Two-dimensional H⁻: a lower bound from the local energy, built term by term

Electrons 1 and 2 move in the xy plane around a fixed nucleus of charge 1. Their distances from it are a and b, and from each other u, and ∇ acts on the coordinates of both. E is the ground-state energy. In atomic units
  H = −∇²/2 + V, with V = −1/a − 1/b + 1/u.
A large variational calculation gives E ≈ −2.24027 (computed), and the continuum starts at −2. The task is to prove a lower bound without a basis set.

The configurations are |a − b| ≤ u ≤ a + b. The cosines of the triangle's angles at 1, 2 and the nucleus are c₁ = (a² + u² − b²)/(2au), c₂ = (b² + u² − a²)/(2bu) and c = (a² + b² − u²)/(2ab). The lowest state is unique and has no nodes, so it is a function of a, b and u that is symmetric in a and b. With Δ = ∇²,
  |∇a|² = 1, |∇b|² = 1, |∇u|² = 2, ∇a·∇b = 0, ∇a·∇u = c₁, ∇b·∇u = c₂, Δa = 1/a, Δb = 1/b, Δu = 2/u.

The local energy of φ = exp(−S) is
  W = Hφ/φ = V + ΔS/2 − |∇S|²/2.
For any state ψ of this form, integration by parts gives ⟨ψ|H − W|ψ⟩ = ∫|∇ψ − ψ∇φ/φ|²/2 ≥ 0, so E ≥ inf W (Barta's inequality). Here S must be finite inside the region. It may have cusps, but no kink across a surface, which would add a delta function to W. W is concave in the coefficients of S, so optimizing them is a convex problem with one constraint for each configuration, and only a few constraints are active. Adding a multiple of f to S changes W at the rate Δf/2 − ∇S·∇f. It can raise the best bound by at most its coefficient times the sum of these rates, weighted by the active constraints' Lagrange multipliers. Limits are for ε → 0⁺. Where W diverges, the constraint is that its leading coefficient is not negative, and the rates are those of that coefficient. The rates use the printed coefficients. Multipliers and optimized values are only computed. The multipliers add up to 1, apart from those where W diverges, and negligible ones are left out. “Proved” means that W ≥ the bound, with its denominators cleared, was verified rigorously for all configurations by Bernstein subdivision. Proved bounds are rounded down, and the gaps and their percentages come from the bounds and E as printed.

Start with S = α(a + b) + βu, for which
  W = (α − 2)/(2a) + (α − 2)/(2b) + (β + 1)/u − α² − β² − αβc₁ − αβc₂.
With β = 0 and α = 2, E ≥ −4 is proved, which leaves a gap of 1.8 to the computed E.
At the optimum, the active constraints are:
  (1) a = 1/ε + 1, b = 1, u = 1/ε (electron 1 far away, in line on the same side of the nucleus): W → −α² − β² + α/2 − 1, multiplier 1
  (2) a = 1 + ε, b = ε, u = 1 (electron 2 at the nucleus, in line on the same side of the nucleus): εW → α/2 − 1, multiplier 7
Constraint (1) lies on a = 1/ε + b, u = 1/ε, where
  W → (α − 2)/(2b) − (α + β)²/2 − (α − β)²/2.

Each new term comes from a scan of simple ones, with constants sized from the variational wave function. Every candidate in turn is added, with all the coefficients roughly optimized, and one is picked by how much of the gap it closes, with a penalty for a long Δf. The other candidates shown are sampled afterwards, favouring those that gain, but leaving out any that beat it or nearly tie. Pairs of the candidates shown are tried too, though some may be skipped. A pair is kept only if it looks clearly better than those tried that include the term picked and have no tiny coefficient. The search also tries dropping a term that it added earlier, or changing any constant in it. These tries are reported only when they are adopted.

Round 1. About 120 candidates are tried for a term γf, including these:
  f = a²/(1 + a + b + u) + b²/(1 + a + b + u).
  f = b²/(5 + a + u) + a²/(5 + b + u).
  f = 1/(2 + a + b), Δf = −1/(a(2 + a + b)²) − 1/(b(2 + a + b)²) + 4/(2 + a + b)³.
  f = a²/(3 + a) + b²/(3 + b), Δf = 4/(3 + a) − 5a/(3 + a)² + 2a²/(3 + a)³ + 4/(3 + b) − 5b/(3 + b)² + 2b²/(3 + b)³.
The rates are left out, because not all their weighted sums are reliable.
With all the coefficients optimized again:
  f | best γ | bound
  a²/(1 + a + b + u) + b²/(1 + a + b + u) | −1.5 | −3.20
  b²/(5 + a + u) + a²/(5 + b + u) | −0.40 | −3.60
  1/(2 + a + b) | no gain (meaning under about 1% of what is left to gain)
  a²/(3 + a) + b²/(3 + b) | −1.3 | −3.02
Keep a²/(3 + a) + b²/(3 + b), so that S = α(a + b) + βu + γ(a²/(3 + a) + b²/(3 + b)).
With γ = −1.3, β = −0.05 and α = 2.1, E ≥ −3.03 is proved, which leaves a gap of 0.79.
At the optimum, the active constraints are:
  (1) a = 1.61, b = 0.15, u = 1.46 (in line on the same side of the nucleus): multiplier 0.63
  (2) a = 0.8, b = 0.24, u = 1.04 (in line on opposite sides of the nucleus): multiplier 0.37
Constraint (1) lies on a = b + ℓ, u = ℓ for some ℓ, where
  W = (α − 2)/(2b) + (β + 1)/ℓ + 2γ/(3 + b) − 5γb/(2(3 + b)²) + γb²/(3 + b)³ + 2γ/(3 + b + ℓ) − 5γ(b + ℓ)/(2(3 + b + ℓ)²) + γ(b + ℓ)²/(3 + b + ℓ)³ + (α − 2)/(2(b + ℓ)) − (α + β + 2γ(b + ℓ)/(3 + b + ℓ) − γ(b + ℓ)²/(3 + b + ℓ)²)²/2 − (α − β + 2γb/(3 + b) − γb²/(3 + b)²)²/2.

Round 2. About 120 candidates are tried for a term δf, including these:
  f = au/(1 + a + b + u) + bu/(1 + a + b + u).
  f = ln(20 + a² + b² + u²), Δf = 4(80 + 3a² + 3b²)/(20 + a² + b² + u²)².
  f = au/(a + b + u) + bu/(a + b + u), Δf = (2a³b − 2a³u + 4a²b² − 2a²bu + 2a²u² + 2ab³ − 2ab²u + au³ − 2b³u + 2b²u² + bu³)/(abu(a + b + u)²).
  f = b²/(a + u) + a²/(b + u), Δf = 4/(a + u) − b²/(a(a + u)²) − 2b²/(u(a + u)²) − 4bc₂/(a + u)² + 2b²(3 + 2c₁)/(a + u)³ + 4/(b + u) − a²/(b(b + u)²) − 2a²/(u(b + u)²) − 4ac₁/(b + u)² + 2a²(3 + 2c₂)/(b + u)³.
  f = ln(1 + a + u) + ln(1 + b + u), Δf = 1/(a(1 + a + u)) + 2/(u(1 + a + u)) − (3 + 2c₁)/(1 + a + u)² + 1/(b(1 + b + u)) + 2/(u(1 + b + u)) − (3 + 2c₂)/(1 + b + u)².
With all the coefficients optimized again:
  f | rates at (1), (2) | weighted sum | best δ | bound
  au/(1 + a + b + u) + bu/(1 + a + b + u) | 0.22, −0.64 | −0.098 | −1.0 | −2.97
  ln(20 + a² + b² + u²) | 0.18, −0.14 | 0.062 | 1.2 | −2.96
  au/(a + b + u) + bu/(a + b + u) | 0.17, −0.79 | −0.19 | −1.2 | −2.87
  b²/(a + u) + a²/(b + u) | −4.2, 1.6 | −2.1 | −0.21 | −2.80
  ln(1 + a + u) + ln(1 + b + u) | 0.92, −3.0 | −0.53 | −0.24 | −2.95
Keep b²/(a + u) + a²/(b + u), so that S = α(a + b) + βu + γ(a²/(3 + a) + b²/(3 + b)) + δ(b²/(a + u) + a²/(b + u)).
With δ = −0.2, γ = −0.5, β = −0.3 and α = 1.94, E ≥ −2.8 is proved, which leaves a gap of 0.56.
At the optimum, the active constraints are:
  (1) a = 0.85, b = 0.16, u = 0.88 (96° apart as seen from the nucleus): multiplier 0.73
  (2) a = 1/ε + 0.33, b = 0.33, u = 1/ε (electron 1 far away, in line on the same side of the nucleus): multiplier 0.27

Round 3. About 110 candidates are tried for a term ηf, including these:
  f = u²/(1 + a + b + u), Δf = 8/(1 + a + b + u) − u²/(a(1 + a + b + u)²) − u²/(b(1 + a + b + u)²) − 2u(5 + 2c₁ + 2c₂)/(1 + a + b + u)² + 4u²(2 + c₁ + c₂)/(1 + a + b + u)³.
  f = u²/(5 + u), Δf = 8/(5 + u) − 10u/(5 + u)² + 4u²/(5 + u)³.
  f = ab/(0.5 + a + b)², Δf = a/(b(0.5 + a + b)²) + b/(a(0.5 + a + b)²) − 6a/(0.5 + a + b)³ − 6b/(0.5 + a + b)³ + 12ab/(0.5 + a + b)⁴.
  f = ab/(1 + a + b + u), Δf = a/(b(1 + a + b + u)) + b/(a(1 + a + b + u)) − a(3 + 2c₂)/(1 + a + b + u)² − 2ab/(u(1 + a + b + u)²) − b(3 + 2c₁)/(1 + a + b + u)² + 4ab(2 + c₁ + c₂)/(1 + a + b + u)³.
With all the coefficients optimized again:
  f | rates at (1), (2) | weighted sum | best η | bound
  u²/(1 + a + b + u) | −0.079, 1.3 | 0.29 | 0.96 | −2.67
  u²/(5 + u) | 0.11, 1.2 | 0.40 | 0.22 | −2.75
  ab/(0.5 + a + b)² | −0.076, 0 | −0.055 | −0.35 | −2.79
  ab/(1 + a + b + u) | 0.18, −0.32 | 0.045 | 0.34 | −2.78
Keep u²/(1 + a + b + u), so that S = α(a + b) + βu + γ(a²/(3 + a) + b²/(3 + b)) + δ(b²/(a + u) + a²/(b + u)) + ηu²/(1 + a + b + u).
With η = 0.9, δ = −0.16, γ = −0.8, β = −0.82 and α = 2.11, E ≥ −2.69 is proved, which leaves a gap of 0.45.
At the optimum, the active constraints are:
  (1) a = 1.44, b = 0.22, u = 1.35 (62° apart as seen from the nucleus): multiplier 0.75
  (2) a = 1.965, b = 0.155, u = 2.12 (in line on opposite sides of the nucleus): multiplier 0.25
  (3) a = ε, b = ε, u = ε (both at the nucleus, 60° apart as seen from the nucleus): εW → α + β + 7δ/4 − 1, multiplier 0.22

Round 4. About 100 candidates are tried for a term ζf, including these:
  f = u/(0.5 + a + b), Δf = 2/(u(0.5 + a + b)) − 2(c₁ + c₂)/(0.5 + a + b)² − u/(a(0.5 + a + b)²) − u/(b(0.5 + a + b)²) + 4u/(0.5 + a + b)³.
  f = ln(3 + a² + b²), Δf = 8/(3 + a² + b²) − 4a²/(3 + a² + b²)² − 4b²/(3 + a² + b²)².
  f = abu/(3 + a + b + u)².
  f = ln(1 + a² + b²), Δf = 8/(1 + a² + b²) − 4a²/(1 + a² + b²)² − 4b²/(1 + a² + b²)².
  f = ln(0.5 + (a − b)²), Δf = 2(a − b)/(a(0.5 + (a − b)²)) − 2(a − b)/(b(0.5 + (a − b)²)) + 4/(0.5 + (a − b)²) − 8(a − b)²/(0.5 + (a − b)²)².
  f = u²/(0.5 + u), Δf = 8/(0.5 + u) − 10u/(0.5 + u)² + 4u²/(0.5 + u)³.
  f = (a − b)²/(0.5 + a + b)³, Δf = 2(a − b)/(a(0.5 + a + b)³) − 2(a − b)/(b(0.5 + a + b)³) + 4/(0.5 + a + b)³ − 3(a − b)²/(a(0.5 + a + b)⁴) − 3(a − b)²/(b(0.5 + a + b)⁴) + 24(a − b)²/(0.5 + a + b)⁵.
With all the coefficients optimized again:
  f | rates at (1), (2), (3) | weighted sum | best ζ | bound
  u/(0.5 + a + b) | 0.53, −1.2, 2 | 0.54 | 0.11 | −2.63
  ln(3 + a² + b²) | −0.18, −0.27, 0 | −0.20 | −0.24 | −2.65
  abu/(3 + a + b + u)² | −0.018, 0.087, 0 | 0.0083 | 1.6 | −2.66
  ln(1 + a² + b²) | −0.46, −0.48, 0 | −0.47 | −0.15 | −2.62
  ln(0.5 + (a − b)²) | −1.7, −2.5, 0 | −1.9 | −0.058 | −2.59
  u²/(0.5 + u) | 0.56, −2.3, 0 | −0.16 | −0.48 | −2.62
  (a − b)²/(0.5 + a + b)³ | 0.46, −0.12, 0 | 0.32 | 0.18 | −2.62
Keep ln(0.5 + (a − b)²), so that S = α(a + b) + βu + γ(a²/(3 + a) + b²/(3 + b)) + δ(b²/(a + u) + a²/(b + u)) + ηu²/(1 + a + b + u) + ζ ln(0.5 + (a − b)²).
With ζ = −0.06, η = 0.7, δ = −0.17, γ = −0.7, β = −0.7 and α = 2.04, E ≥ −2.61 is proved, which leaves a gap of 0.37.
At the optimum, the active constraints are:
  (1) a = 1.69, b = 0.25, u = 1.58 (60° apart as seen from the nucleus): multiplier 0.684
  (2) a = 0.43, b = 0.43, u = 0.86 (in line on opposite sides of the nucleus): multiplier 0.21
  (3) a = 1/ε + 0.105, b = 0.105, u = 1/ε + 0.21 (electron 1 far away, in line on opposite sides of the nucleus): multiplier 0.1
  (4) a = 1/ε + 0.1, b = 0.1, u = 1/ε (electron 1 far away, in line on the same side of the nucleus): multiplier 0.006
  (5) a = 0.6ε, b = 0.6ε, u = ε (both at the nucleus, 113° apart as seen from the nucleus): εW → 5α/3 + β + 259δ/128 − 7/3, multiplier 0.22
Constraint (2) lies on a = 0.5u, b = 0.5u, where
  W = (54α + 27β + 56δ − 81)/(27u) + 4ζ + 4η/(1 + 2u) − 11ηu/(1 + 2u)² + 8ηu²/(1 + 2u)³ + 4γ/(3 + 0.5u) − 5γu/(2(3 + 0.5u)²) + γu²/(2(3 + 0.5u)³) − (α + β + δ/3 + 2ηu/(1 + 2u) − 2ηu²/(1 + 2u)² + γu/(3 + 0.5u) − γu²/(4(3 + 0.5u)²))².

Round 5. About 70 candidates are tried for a term κf, including these:
  f = u²/(0.5 + u).
  f = abu/(1 + a + b + u)³.
  f = (b − u)³/(3 + a)² + (a − u)³/(3 + b)².
  f = ab/(0.5 + a + b)².
  f = u²/(2 + a + b)², Δf = 8/(2 + a + b)² − 2u²/(a(2 + a + b)³) − 2u²/(b(2 + a + b)³) − 8u(c₁ + c₂)/(2 + a + b)³ + 12u²/(2 + a + b)⁴.
  f = ab/(5 + a + b)², Δf = a/(b(5 + a + b)²) + b/(a(5 + a + b)²) − 6a/(5 + a + b)³ − 6b/(5 + a + b)³ + 12ab/(5 + a + b)⁴.
  f = abu/(10 + a + b + u)².
With all the coefficients optimized again:
  f | rates at (1), (2), (3), (4), (5) | weighted sum | best κ | bound
  u²/(0.5 + u) | 0.57, −1.3, −2.8, 1.2, 0 | −0.16 | −0.044 | −2.58
  abu/(1 + a + b + u)³ | −0.021, −0.033, 0, 0, 0 | −0.021 | −5.4 | −2.54
  (b − u)³/(3 + a)² + (a − u)³/(3 + b)² | −0.75, −0.036, 15, 3.9, 0 | 1.0 | 0.0074 | −2.58
  ab/(0.5 + a + b)² | −0.21, −0.40, 0, 0, 0 | −0.23 | −0.88 | −2.51
  u²/(2 + a + b)² | 0.31, −0.30, 0, 0, 0 | 0.15 | 0.10 | −2.58
  ab/(5 + a + b)² | −0.015, −0.013, 0, 0, 0 | −0.013 | −0.54 | −2.58
  abu/(10 + a + b + u)² | −0.0062, 0.00049, 0.69, 0.75, 0 | 0.069 | 1.3 | −2.57
Keep ab/(0.5 + a + b)², so that S = α(a + b) + βu + γ(a²/(3 + a) + b²/(3 + b)) + δ(b²/(a + u) + a²/(b + u)) + ηu²/(1 + a + b + u) + ζ ln(0.5 + (a − b)²) + κab/(0.5 + a + b)².
With κ = −0.9, ζ = −0.07, η = 0.8, δ = −0.2, γ = −1, β = −0.8 and α = 2.22, E ≥ −2.52 is proved, which leaves a gap of 0.28.

So far, S = 2.22(a + b) − 0.8u − (a²/(3 + a) + b²/(3 + b)) − 0.2(b²/(a + u) + a²/(b + u)) + 0.8u²/(1 + a + b + u) − 0.07 ln(0.5 + (a − b)²) − 0.9ab/(0.5 + a + b)²
gives E ≥ −2.52. The gap is 16% of the first one, and 120% of the binding energy. Optimized, all the terms give −2.51, and leaving out one that was added earlier would give:
  without a²/(3 + a) + b²/(3 + b): −3.14
  without b²/(a + u) + a²/(b + u): −2.77
  without u²/(1 + a + b + u): −2.69
  without ln(0.5 + (a − b)²): −2.62

The search went further. Those steps are left out, as each gained little or was not proved, but they did lead to a better bound. The best one proved is E ≥ −2.48, which leaves a gap of 0.24, and comes from
  S = 2.14(a + b) − 0.83u − 0.76(a²/(3 + a) + b²/(3 + b)) − 0.14(b²/(a + u) + a²/(b + u)) + 0.84u²/(1 + a + b + u) − 0.09 ln(0.5 + (a − b)²) − 0.7ab/(0.5 + a + b)² − 0.3(a²/(1 + a + b + u) + b²/(1 + a + b + u)).